Handy–Bessis bounds for the potential −40x² on −1 < x < 1

A particle is held in −1 < x < 1 by hard walls, where ψ = 0. It has H = p² + V, with V = −40x² and ħ = 2m = 1. Bound the lowest level, E₀.

Bounds, including derived ones, are rounded outwards (lower ones down, upper ones up). Widths and widening factors come from the printed numbers.

The lowest state has no node, so μₜ = ∫xᵗψ dx are the moments of a positive measure. For a test function h, (H − E)h = R with
  R = −h″ + (−40x² − E)h.
At E = E₀, ∫Rψ dx = −σh(−1) − σh(1), where σ = |ψ′| at x = 1. Taking h = xᵗ for even t gives
  −40μₜ₊₂ − Eμₜ − t(t − 1)μₜ₋₂ + 2σ = 0
With μ₀ = 1, in terms of E and μ₂,
  σ = 0.5E + 20μ₂
  μ₄ = −0.05 + 0.025E + μ₂ − 0.025Eμ₂
  μ₆ = (42E − E² + 1120μ₂ − 40Eμ₂ + E²μ₂)/1600
  μ₈ = (2400 + 400E − 42E² + E³ + 16000μ₂ + 80Eμ₂ + 40E²μ₂ − E³μ₂)/64000
  μ₁₀ = (−32480E + 1840E² + 42E³ − E⁴ + 51200μ₂ + 73600Eμ₂ − 2320E²μ₂ − 40E³μ₂ + E⁴μ₂)/2560000

Their Hankel matrix must be positive, also when weighted by 1 − x². For instance,
  μ₄ − μ₂² = −0.05 + 0.025E + μ₂ − 0.025Eμ₂ − μ₂² ≥ 0
  μ₂μ₆ − μ₄² = (−4 + 4E − E² + 160μ₂ − 42Eμ₂ + E²μ₂ − 480μ₂² + 40Eμ₂²)/1600 ≥ 0
Where that fails, some h has R > 0 and is not negative at a wall, which the integral above forbids at E₀. At E = −8,
  h = −x⁴ + 0.8x² + 0.21
  h″ = −12x² + 1.6
  R = 40x⁶ − 40x⁴ + 10x² + 0.08
R is positive for −1 < x < 1, with minimum 0.080 at x ≈ 0 and ±0.707. As h > 0 too, the local energy E + R/h exceeds E, and E₀ > −8 (Barta).
At E = −5.7,
  h = −x¹⁰ + 10x⁸ − 14.4x⁶ − 4.4x⁴ + 7.22x² + 2.581
  h″ = −90x⁸ + 560x⁶ − 432x⁴ − 52.8x² + 14.44
  R = 40x¹² − 405.7x¹⁰ + 723x⁸ − 466.08x⁶ + 118.12x⁴ − 9.286x² + 0.2717
R is positive for −1 < x < 1, with minimum 0.016 at x ≈ ±0.690. Also h > 0, so E₀ > −5.7.
At E = −2,
  h = −x⁶ + 2.4x⁴ − x² − 0.36
  h″ = −30x⁴ + 28.8x² − 2
  R = 40x⁸ − 98x⁶ + 74.8x⁴ − 16.4x² + 1.28
R is positive for −1 < x < 1, with minimum 0.19 at x ≈ ±0.388. Here h(1) = 0.04, and h changes sign at x ≈ ±0.976. Kept only where h < 0, so that hR < 0, the test function is a trial state of energy below E, so E₀ < −2.
At E = −5.4,
  h = −x⁸ + 1.57x⁶ + 0.6x⁴ − 0.855x² − 0.3146
  h″ = −56x⁶ + 47.1x⁴ + 7.2x² − 1.71
  R = 40x¹⁰ − 68.2x⁸ + 40.478x⁶ − 9.66x⁴ + 0.767x² + 0.01116
R is positive for −1 < x < 1, with minimum 0.0039 at x ≈ ±0.484. Here h(1) = 0.0004, and h changes sign just inside the walls, so E₀ < −5.4.
The table has the best bounds found as more moments are used, each with an exactly checked h. Diagonalization guides the search for E. The interval's width is relative to the first excitation energy, E₁ − E₀ ≈ 2.21.

moments up to | largest parity block | E₀ | width | seconds
x² | 1 | ≥ −40.1 | — | 0.03
x⁴ | 2 | ≥ −22.3 | — | 0.04
x⁶ | 2 | [−7.6, 2.5] | 4.6 | 0.04
x⁸ | 3 | [−7.6, −3.0] | 2.1 | 0.05
x¹⁰ | 3 | [−5.78, −5.43] | 0.16 | 0.06
x¹² | 4 | [−5.68, −5.45] | 0.10 | 0.05
x¹⁴ | 4 | [−5.5471, −5.5407] | 0.0029 | 0.06
x¹⁶ | 5 | [−5.5467, −5.5428] | 0.0018 | 0.06
x²⁰ | 6 | [−5.545061, −5.545022] | 1.8×10⁻⁵ | 0.07
x²⁴ | 7 | [−5.54503879, −5.54503854] | 1.1×10⁻⁷ | 0.08

With moments up to x¹⁰: leaving out the matrix weighted by 1 − x² widens the interval to [−7.6, −5.43], by a factor of 6.2.

E₀ is concave in the coefficient of x² in V, with slope ⟨x²⟩. The same method gives E₀ ≥ −5.8374046 at −41 and E₀ ≥ −5.2577078 at −39. The chords to E₀ ≤ −5.54503854 at −40 put ⟨x²⟩ in [0.2873, 0.2924], and diagonalization gives 0.2899.

Let E* be the lowest level for odd states. With test functions x h,
  R = −h″ − 2x⁻¹h′ + (−40x² − E)h
  −40μₜ₊₂ − Eμₜ − t(t + 1)μₜ₋₂ + 2σ = 0
  σ = 0.5E + 20μ₂
  μ₄ = −0.15 + 0.025E + μ₂ − 0.025Eμ₂
  μ₆ = (46E − E² + 800μ₂ − 40Eμ₂ + E²μ₂)/1600
At E = −3.37,
  h = −x¹⁰ + 3.7x⁸ − 2.4x⁶ − 3.07x⁴ + 0.94x² + 1.8303
  h′ = −10x⁹ + 29.6x⁷ − 14.4x⁵ − 12.28x³ + 1.88x
  h″ = −90x⁸ + 207.2x⁶ − 72x⁴ − 36.84x² + 1.88
  R = 40x¹² − 151.37x¹⁰ + 218.469x⁸ − 151.688x⁶ + 52.8541x⁴ − 8.6442x² + 0.528111
R is positive for −1 < x < 1, with minimum 0.0021 at x ≈ ±0.426. Also h > 0, so E* > −3.37.
At E = −3,
  h = −x⁸ − 2x⁶ + 8.1x⁴ − 2.4x² − 2.697
  h′ = −8x⁷ − 12x⁵ + 32.4x³ − 4.8x
  h″ = −56x⁶ − 60x⁴ + 97.2x² − 4.8
  R = 40x¹⁰ + 77x⁸ − 258x⁶ + 204.3x⁴ − 61.32x² + 6.309
R is positive for −1 < x < 1, with minimum 0.034 at x ≈ ±0.524. Here h(1) = 0.003, and h changes sign just inside the walls, so E* < −3.
Moments up to x²⁴ put E* in [−3.33283117, −3.33283111], and E* − E₀ in [2.21220737, 2.21220768].